Five quantum particles joined as a network of 6 bonds: bounds from springs

Five distinguishable particles of mass 1, except that number 1 has mass 2, move in the three-dimensional continuum at zero total momentum. They are bonded along 12, 24, 25, 34, 35, 45, and H = Σpᵢ²/2mᵢ + Σ_bonds v(r), with ħ = 1. Bound the ground-state energy E for v = −1/√r and v = r.

Bounds are rounded outwards (lower ones down, upper ones up), and the constants in their formulas in the safe direction; error margins can move even an exact value by one in its last digit. Percentages come from the printed numbers.

If the kinetic energy is at least Σap², with each p conjugate to its bond, then E is at least the sum of the lowest levels e(a) of ap² + v. The naive split divides each particle's 1/2m equally among its bonds. Any springs kr²/2 on the bonds give a split that wastes nothing: if their ground state has ⟨r²⟩ = (3/2)D on a bond, then a = kD²/2 and p = Σₗ⟨rₗ·r⟩pₗ/⟨r²⟩ (optimized Hall–Post). In the tables D, a and e are rounded down in turn, and sums count each bond of a row. For k = 1 the normal modes' z = ω² solve (z − 4)(2z³ − 15z² + 30z − 12) = 0, and are 0.531, 2.57, 4, 4.40, so Σω = ΣD ≈ 6.429.
bonds | naive a | D | a
12 | 1/4 + 1/6 = 5/12 | 1.104798 | 0.610289
24, 25 | 1/6 + 1/6 = 1/3 | 1.060531 | 0.562363
34, 35 | 1/4 + 1/6 = 5/12 | 1.101548 | 0.606703
45 | 1/6 + 1/6 = 1/3 | 0.999999 | 0.499999

For v = −1/√r, scaling gives e(a) ≥ −0.438042/a^(1/3). The best springs obey k ∝ 1/D^(5/4), solved by iteration (0.04 s) and rounded.
bond | naive e | e at k = 1 | tuned k | D | a | e
12 | −0.5865 | −0.51643 | 0.81 | 1.22079 | 0.60358 | −0.51833
24 (×2) | −0.6318 | −0.53070 | 0.91 | 1.11154 | 0.56216 | −0.53076
34 (×2) | −0.5865 | −0.51744 | 0.84 | 1.18669 | 0.59145 | −0.52185
45 | −0.6318 | −0.55190 | 1 | 1.03279 | 0.53332 | −0.54016
Summing over bonds gives E ≥ −3.6549 (naive), −3.16461 (k = 1) and −3.16371 (tuned k). Parabolas α + 0.0367 kr²/2 that touch v lie above it, so envelope theory gives Σα + (3/2)Σω ≤ −4.3392 + 9.0575 × √0.0367, and E ≤ −2.6040. A Gaussian with variances sD has ⟨H⟩ ≤ 2.2644/s − 4.9945/s^(1/4), so E ≤ −3.0717 at s = 2.21. Write it as exp(−ρ²/4s). Any function of this hyperradius ρ sees at most −0.75480∇² − 9.0466/√ρ in 12 dimensions, the operator that reproduces those terms, so E ≤ −3.0967. A sum of 50 Gaussians reaches −3.1309 (7.8 s).
Thus −3.16371 ≤ E ≤ −3.1309. Relative to the best upper bound, the three splits fall short by 17%, 1.1% and 1.0%, and the envelope misses by 17%. Tuning the springs closes 3% of the gap left at k = 1.

For v = r, scaling gives e(a) ≥ 2.3381 a^(1/3). The best springs obey k ∝ 1/√D, solved by iteration (0.04 s) and rounded.
bond | naive e | e at k = 1 | tuned k | D | a | e
12 | 1.746 | 1.983238 | 0.94 | 1.137825 | 0.608483 | 1.981280
24 (×2) | 1.621 | 1.929902 | 0.97 | 1.076478 | 0.562020 | 1.929509
34 (×2) | 1.746 | 1.979346 | 0.95 | 1.126059 | 0.602304 | 1.974550
45 | 1.621 | 1.855749 | 1 | 1.010152 | 0.510203 | 1.868289
Summing over bonds gives E ≥ 10.101 (naive), 11.657483 (k = 1) and 11.657687 (tuned k). Parabolas α + 0.757 kr²/2 that touch v lie above it, so envelope theory gives Σα + (3/2)Σω ≤ 4.116 + 9.462 × √0.757, and E ≤ 12.349. A Gaussian with variances sD has ⟨H⟩ ≤ 2.36535/s + 10.0042 √s, so E ≤ 11.692 at s = 0.607. Functions of its hyperradius see at most −0.788450∇² + 2.94870 ρ in 12 dimensions, so E ≤ 11.681. A sum of 50 Gaussians reaches 11.669 (3.6 s).
Thus 11.657687 ≤ E ≤ 11.669. Relative to the best upper bound, the three splits fall short by 13%, 0.099% and 0.097%, and the envelope misses by 5.8%. Tuning the springs closes 2% of the gap left at k = 1.